Randomly cut springs in a harmonic simple cubic lattice: the zero-point energy

Atoms of mass 1 on an infinite simple cubic lattice move in three dimensions. A spring along the unit vector d costs ½K(d·(x_i − x_j))², with K = 3 to first neighbours (3 springs per atom) and K = 1 to second neighbours (6 springs per atom). Independently, with probability 1/5, each spring is removed.
Bound the quantum ground-state energy per atom, e, with ħ = 1.

Bounds and ranges, including those in percent, are rounded outwards (lower ends down, upper ends up). Gaps and other percentages come from the printed bounds.

Let ξ = 1 or 0 be the factor on a spring's stiffness, so that ξ_k = ⟨ξᵏ⟩ = 0.8 for every k ≥ 1. With D the force-constant matrix in mass-weighted coordinates, e = ½ tr √D per atom. This is 4.5862 to 4.5871 if every ξ = 1, and 0 if every ξ = 0. It is jointly concave in the ξ's and, as a trace norm, jointly convex in their square roots. By Jensen's inequality, the uniform crystal with ξ = 0.8 gives e ≤ 4.103, and that with ξ = 0.64 = ⟨√ξ⟩² gives e ≥ 3.669. The latter is also the energy of two pure domains, up to rounding.

At most μ₀ = 3 modes per atom can have ω > 0. The moments μ_k = tr Dᵏ per atom are sums over closed walks on the springs. Staying on one has the weight K(1/m_i + 1/m_j), and stepping to another at the same atom ±K/m times the cosine of their angle. Using one spring j times brings a factor ξ_j:
μ₁ = 30ξ₁ = 24
μ₂ = 132ξ₂ + 234ξ₁² = 255.36
μ₃ = 696ξ₃ + 2916ξ₁ξ₂ + 1374ξ₁³ = 3126.528
μ₄ = 3984ξ₄ + 19872ξ₁ξ₃ + 8352ξ₂² + 34392ξ₁²ξ₂ + 5979ξ₁⁴ = 41308.2624

Now 2e sums ω over the modes, and μ_k sums ω²ᵏ. By Hölder's inequality, e ≤ ½√(μ₀μ₁) ≤ 4.243 and e ≥ ½√(μ₁³/μ₂) ≥ 3.678. Polynomials that are nonnegative for ω ≥ 0 and have no odd power beyond ω, summed over the modes, do better:
(ω − 2)²(ω − 4)²(ω² + 12ω + 44) = ω⁶ − 48ω⁴ + 1200ω² − 3456ω + 2816 ≥ 0, so 6912e ≤ 2816μ₀ + 1200μ₁ − 48μ₂ + μ₃, or e ≤ 4.068.
ω(ω − 3)²(ω − 4)²(61ω³ + 854ω² + 4309ω + 8232) = 61ω⁸ − 3194ω⁶ + 64621ω⁴ − 762480ω² + 1185408ω ≥ 0, so 2370816e ≥ 762480μ₁ − 64621μ₂ + 3194μ₃ − 61μ₄, or e ≥ 3.907.

Such polynomials with n double roots need the moments up to μ_2n, and the best roots are Gauss nodes. The moments are exact, from an expansion in the fluctuations of ξ with the listed number of terms.
n | μ_2n/μ_(2n−1) | terms | e ≥ | e ≤ | gap/upper bound | seconds from n − 1 to n
2 | 13.2 | 5208 | 3.953 | 4.061 | 2.7% | 0.02
3 | 14.3 | 156228 | 4.009 | 4.043 | 0.84% | 0.7
In all, 4.009 ≤ e ≤ 4.043.

The random mixture lies 9.2% to 10.2% above two pure domains. At other probabilities, with n = 3:
probability | μ₁ | μ₂ | e ≥ | e ≤ | excess over domains
0.1 | 27 | 308.34 | 4.2996 | 4.3257 | 4.1% to 4.8%
0.25 | 22.5 | 230.625 | 3.855 | 3.895 | 12.0% to 13.3%
0.5 | 15 | 124.5 | 2.962 | 3.053 | 29.1% to 33.2%
0.75 | 7.5 | 47.625 | 1.735 | 1.823 | 51.2% to 59.0%
0.9 | 3 | 15.54 | 0.7565 | 0.7675 | 64.9% to 67.4%